Weighted clusters for a Kitaev–Heisenberg-type model on the simplex-decorated martini lattice, K = (1, 1, 1, 1, 1), J = 0.1

Spins 1/2 with Pauli matrices σ = (X, Y, Z) sit on the infinite martini lattice with every site replaced by a fully connected group of sites, one for each of its bonds. Its 2D cell has twelve sites (A1 to A3, B1 to B6, C1 to C3), and C3(−1,0) is C3 shifted by (−1,0) cells. Each cell's 18 bonds form five symmetry classes:
class 1, K₁ = 1: x-bonds A1–B1, A3–B6; y-bonds A1–B2, A2–B4; z-bonds A2–B3, A3–B5 (making three-site paths)
class 2, K₂ = 1: x-bond B3–B4; y-bond B5–B6; z-bond B1–B2 (making dimers)
class 3, K₃ = 1: x-bond C2–C3; y-bond C1–C2; z-bond C1–C3 (making triangles)
class 4, K₄ = 1: x-bond B2–B5; y-bond B1–B3; z-bond B4–B6 (making dimers)
class 5, K₅ = 1: x-bond A2–C1; y-bond A3–C3(−1,0); z-bond A1–C2(0,−1) (making dimers)
H = Σ K σᵞᵢσᵞⱼ + J Σ σᵢ·σⱼ counts each bond once, with J = 0.1. Here γ is the bond's own axis. Bound the ground-state energy per site, e.

Bounds are rounded outwards (lower ones down, upper ones up). Unless stated otherwise, gaps and percentages come from the printed numbers.

Let k₁, k₂, k₃, k₄, k₅ be the means of ⟨σᵞσᵞ⟩ over each class and c₁, c₂, c₃, c₄, c₅ those of ⟨σ·σ⟩ over each class. Then e = 0.5 k₁ + 0.25 k₂ + 0.25 k₃ + 0.25 k₄ + 0.25 k₅ + 0.05 c₁ + 0.025 c₂ + 0.025 c₃ + 0.025 c₄ + 0.025 c₅. A symmetry that permutes the bonds' axes permutes X, Y and Z with them, by a rotation that includes time reversal if the permutation is odd. One bond is diagonal in Bell states, with levels −1.3, −0.9, 1.1, 1.1. Term by term, e ≥ −(3/2) × 1.3 = −1.9500.

Any state bounds e from above. These repeat a unit along the given cell vectors, perhaps with commuting or disjoint gates on top, so that interval arithmetic can evaluate them on the infinite lattice.
optimized unit | repeated by | e ≤
twelve unentangled spins | (1,0) (0,1) | −0.6 + 10⁻⁶
twelve spins with 18 commuting gates exp(−iθSᶻSᶻ), one a bond, in local axes | (1,0) (0,1) | −0.8413
one 12-site cluster | (1,0) (0,1) | −0.8781
two 12-site clusters joined by four 4-site gates | (1,0) (1,−2) | −0.8911

For Anderson's cluster bound, spread one cell's total couplings, 6 for k₁, 3 for k₂, 3 for k₃, 3 for k₄, 3 for k₅, 0.6 for c₁, 0.3 for c₂, 0.3 for c₃, 0.3 for c₄ and 0.3 for c₅, over the matching terms in a cluster, to make an operator W. Averaged over its symmetry copies, ⟨W⟩ = 12e in the ground state, so e ≥ λ/12 for its lowest eigenvalue λ. The weights can be tuned, and other terms added with weights that cancel over equivalent places, since neither changes that average. These are five of 36 clusters tried with tuned weights, each the best trade-off of bound and simplicity in its size range, except IV, picked as a weaker contrast:
I, A1 with its three neighbours and four further sites: A1, C2(0,−1), B1, B2, C1(0,−1), C3(0,−1), B3, B5
II, B1 with its three neighbours and six further sites: B1, B2, A1, B3, B4, A2, B5, C2(0,−1), C3(0,−1), C1(0,−1)
III, a class-1 bond with its three neighbours and six further sites: A1, B1, B2, C2(0,−1), B3, C3(0,−1), C1(0,−1), B4, A2, B5, A3(1,−1)
IV, a class-3 bond with its three neighbours and six further sites: C2, C3, C1, A1(0,1), A3(1,0), B1(0,1), B6(1,0), B3(0,1), B4(1,0), B3(1,0), B4(0,1)
V, a class-1 bond with its three neighbours and seven further sites: A1, B1, B2, C2(0,−1), B3, C3(0,−1), C1(0,−1), B4, A2, B5, B6, A3(1,−1)

The table has certified lower bounds on e, with the number of free weights in brackets. The gap is from a row's best bound to the best trial state's energy, relative to that energy's magnitude, 0.8911.
cluster | sites | bonds by class | equal weights | tuned weights | added pair terms | gap | seconds
I | 8 | 2+1+3+2+1 | −1.0130 | −0.9722 (2) | −0.9714 (5) | 9.0% | 0.2
II | 10 | 4+2+3+2+1 | −1.0603 | −0.9548 (14) | −0.9484 (79) | 6.4% | 8
III | 11 | 4+2+3+2+2 | −1.0214 | −0.9486 (16) | −0.9422 (90) | 5.7% | 25
IV | 11 | 2+2+3+2+2 | −1.2401 | −1.2381 (2) | −1.2258 (10) | 38% | 3
V | 12 | 4+3+3+3+2 | −1.0235 | −0.9464 (20) | not run | 6.2% | 8
On III, tuned weights close 56% of the gap from −1.0214 and added pair terms 4.9%. The 10 sites of II beat the 11 of IV by 0.2774.

Number the sites of I from 1 to 8. Each row's terms share its weight evenly.
for | terms | equal weight | mean in a ground state of that W | tuned weight
k₁ | 1–3, 1–4 | 6 | −0.407 | 6
k₂ | 3–4 | 3 | −0.537 | 3
k₃ | 2–5, 2–6 | 2 | −0.260 | 3.051
k₃ | 5–6 | 1 | −0.919 | −0.051
k₄ | 3–7, 4–8 | 3 | −0.698 | 3
k₅ | 1–2 | 3 | −0.767 | 3
c₁ | 1–3, 1–4 | 0.6 | −0.458 | 0.6
c₂ | 3–4 | 0.3 | −0.834 | 0.3
c₃ | 2–5, 2–6 | 0.2 | 0.040 | 0.206
c₃ | 5–6 | 0.1 | −2.838 | 0.094
c₄ | 3–7, 4–8 | 0.3 | −2.375 | 0.3
c₅ | 1–2 | 0.3 | −2.502 | 0.3
Equal weights let k₃ be −0.919 on 5–6 but −0.260 on the equivalent 2–5. Tuning gives these two terms the weights −0.051 and 1.5, and both means become −0.513 in a mixture of the tuned W's lowest states. With these rounded weights, interval Cholesky factorization proves W ≥ −11.6668, so e ≥ −0.9723. The table's −0.9722 comes from a separate certificate, with the weights tuned to seven decimals.

That optimum still tells apart operators that the lattice makes equivalent. Added terms equalize the sets (a) and (b) in turn.
set | added terms | mean just before its turn | weight
(a) | X₃X₇, Y₄Y₈ | −0.834 | −0.29
(a) | Z₃Z₇, Z₄Z₈ | −0.793 | 0.29
(b) | X₂X₅, Y₂Y₆ | −0.042 | 0.33
(b) | Z₂Z₆, Z₂Z₅ | −0.066 | −0.39
(b) | X₅X₆, Y₅Y₆ | −0.054 | 0.06
The twelve earlier weights are now 6, 3, 3.11, −0.11, 3, 3, 0.6, 0.3, 0.19, 0.11, 0.3, 0.3. With this rounding, W ≥ −11.6578, so e ≥ −0.9715, a gain of 0.0008. With unrounded weights, the two steps bring 57% and 43% of the gain. The table's −0.9714 comes from a separate certificate, with the weights tuned to seven decimals.

The best lower bound is the table's entry for III with added pair terms, whose certificate isn't printed. So −0.9422 ≤ e ≤ −0.8911, which is 0.2911 to 0.3422 below the unentangled state's −0.6. Diagonalizing 12 sites with periods (1,0) (0,1) gives an uncertified −0.9274.
uncertified mean | optimum of cluster III | best trial state | difference × coefficient in e
k₁ | −0.4679 | −0.4601 | 0.0039
k₂ | −0.4737 | −0.4437 | 0.0075
k₃ | −0.4717 | −0.4309 | 0.0102
k₄ | −0.6230 | −0.5923 | 0.0077
k₅ | −0.6216 | −0.5629 | 0.0147
c₁ | −0.5970 | −0.6296 | −0.0016
c₂ | −0.5599 | −0.4894 | 0.0018
c₃ | −0.5842 | −0.5036 | 0.0020
c₄ | −2.0587 | −2.0255 | 0.0008
c₅ | −2.0302 | −1.8708 | 0.0040
The last column adds up to 0.0510, which differs from cluster III's gap of 0.0511 owing to rounding.

Retuning cluster III, without added terms, at other values of J gives these bounds, beside some of its uncertified means:
J | e ≥ | c₁ | c₂ | c₃ | c₄ | c₅
−0.5 | −0.9522 | 0.24 | 0.25 | 0.25 | 0.77 | 0.78
−0.3 | −0.8467 | −0.01 | 0.003 | 0.01 | 0.82 | 0.82
−0.1 | −0.7922 | −0.34 | −0.25 | −0.29 | 0.85 | 0.83
0.3 | −1.2941 | −0.64 | −0.73 | −0.68 | −2.20 | −2.22
0.5 | −1.6555 | −0.68 | −0.74 | −0.71 | −2.24 | −2.27
0.9 | −2.3961 | −0.70 | −0.76 | −0.73 | −2.28 | −2.31
Used as a trial state at another J, the original ground state has energy e + (0.5 c₁ + 0.25 c₂ + 0.25 c₃ + 0.25 c₄ + 0.25 c₅)(J − 0.1), which can't be below that row's bound. Since e ≤ −0.8911, J = 0.9 gives 0.5 c₁ + 0.25 c₂ + 0.25 c₃ + 0.25 c₄ + 0.25 c₅ ≥ (−2.3961 + 0.8911)/0.8 ≥ −1.882 and J = −0.1 gives 0.5 c₁ + 0.25 c₂ + 0.25 c₃ + 0.25 c₄ + 0.25 c₅ ≤ (−0.7922 + 0.8911)/(−0.2) ≤ −0.494.